A waveguide of width 5 with three bulges

x | 0 | 3 | 9 | 12 | 15 | 16 | 17 | 18 | 20 | 22 | 24 | 26
ceiling | 5 | 5 | 4 | 5 | 1 | −1 | −1 | −1 | −2 | −2 | 2 | 0
floor | 0 | −2 | −4 | −5 | −6 | −5 | −5 | −7 | −6 | −7 | −6 | −5

Two hard walls run straight between these heights, and level beyond them. Bound the eigenvalues λₙ of −∇² below the continuum.

Bounds are rounded outwards (lower ones down, upper ones up), and all levels with the potential V are rounded down. Gaps and percentages come from the printed numbers.

The continuum's edge is π²/25 = 0.3947842. A cross-section of width w costs at least V = π²/w², so the lowest level of −f″ + Vf is a lower bound. Trial states f(x) times the local transverse ground state instead see W = V + (π²(a² + ab + b²)/3 + (a − b)²/4)/w², where a and b are the floor's and ceiling's slopes. So every level of −f″ + Wf is an upper bound (Born–Huang).

x | w | a, b | Ww²
0 to 3 | 5 to 7 | −2/3, 0 | 31π²/27 + 1/9 = 11.44
3 to 9 | 7 to 8 | −1/3, −1/6 | 115π²/108 + 1/144 = 10.52
9 to 12 | 8 to 10 | −1/3, 1/3 | 28π²/27 + 1/9 = 10.35
12 to 15 | 10 to 7 | −1/3, −4/3 | 16π²/9 + 1/4 = 17.80
15 to 16 | 7 to 4 | 1, −2 | 2π² + 9/4 = 21.99
16 to 17 | 4 | 0, 0 | π² = 9.870
17 to 18 | 4 to 6 | −2, 0 | 7π²/3 + 1 = 24.03
18 to 20 | 6 to 4 | 1/2, −1/2 | 13π²/12 + 1/4 = 10.94
20 to 22 | 4 to 5 | −1/2, 0 | 13π²/12 + 1/16 = 10.75
22 to 24 | 5 to 8 | 1/2, 2 | 11π²/4 + 9/16 = 27.70
24 to 26 | 8 to 5 | 1/2, −1 | 5π²/4 + 9/16 = 12.90

At the energy edge − κ², the solution that decays on the left starts with f′/f = κ. By Sturm, a level lies lower exactly if f has a node or ends with f′/f < −κ. In unit steps, integrate with each step's least V at κ = 0.48, and with its largest W at κ = 0.41. The integration carries unrounded values.

to x | w there | least V | f′/f | largest W | f′/f
1 | 17/3 | 0.307 | 0.423 | 0.458 | 0.452
2 | 19/3 | 0.246 | 0.356 | 0.356 | 0.402
3 | 7 | 0.201 | 0.290 | 0.285 | 0.330
4 | 43/6 | 0.192 | 0.247 | 0.215 | 0.239
5 | 22/3 | 0.184 | 0.214 | 0.205 | 0.175
6 | 15/2 | 0.175 | 0.185 | 0.196 | 0.122
7 | 23/3 | 0.168 | 0.159 | 0.187 | 0.072
8 | 47/6 | 0.161 | 0.134 | 0.179 | 0.022
9 | 8 | 0.154 | 0.109 | 0.171 | −0.033
10 | 26/3 | 0.131 | 0.068 | 0.162 | −0.103
11 | 28/3 | 0.113 | 0.015 | 0.138 | −0.218
12 | 10 | 0.099 | −0.051 | 0.119 | −0.427
13 | 9 | 0.099 | −0.125 | 0.220 | −0.758
14 | 8 | 0.122 | −0.192 | 0.278 | −2.784
15 | 7 | 0.154 | −0.251 | 0.363 | node
16 | 4 | 0.201 | −0.284 | 1.374 | –
17 | 4 | 0.617 | 0.147 | 0.617 | –
18 | 6 | 0.274 | 0.221 | 1.502 | –
19 | 5 | 0.274 | 0.270 | 0.438 | –
20 | 4 | 0.395 | 0.387 | 0.684 | –
21 | 9/2 | 0.487 | 0.503 | 0.672 | –
22 | 5 | 0.395 | 0.489 | 0.531 | –
23 | 13/2 | 0.234 | 0.376 | 1.108 | –
24 | 8 | 0.154 | 0.266 | 0.656 | –
25 | 13/2 | 0.154 | 0.202 | 0.305 | –
26 | 5 | 0.234 | 0.225 | 0.516 | –

The first ends above −0.48 with no node, so no level is below 0.1643. The second has a node, so λ₁ ≤ 0.2267. These and finer steps give these levels, where with V only the first is a bound:

step | levels with V | with W
1 | 0.1700, 0.2688, 0.3124, 0.3821 | 0.2182, 0.3460
1/4 | 0.1778, 0.2803, 0.3396, 0.394407 | 0.2097, 0.3307
1/32 | 0.1802, 0.2840, 0.3484 | 0.2074, 0.3266

Cutting off a lead 1.5 widths down with a Robin wall of coefficient κ leaves a tail that costs at least its threshold minus κ². So λₙ is at least the smaller of that and the cut region's n-th level, which finite elements bound by Lehmann–Goerisch. The same functions, with tails that decay at the rate κ, give upper bounds. Binding is the edge minus the upper bound.

n | κ | lower | upper | binding/edge | gap/binding
1 | 0.4392 | 0.201789 | 0.201792 | 48.9% | 0.0016%
2 | 0.2847 | 0.313666 | 0.313680 | 20.5% | 0.017%
3 | 0.006601 | 0.394724 | 0.394740 | 0.011% | 36%

Neumann cuts at x = 0 and 26 leave level 4 at or above 0.4268, so exactly three levels lie below the edge. Of the binding energies of the first two, in steps of 1/32, V gives 111% and 137%, and W gives 97% and 84%.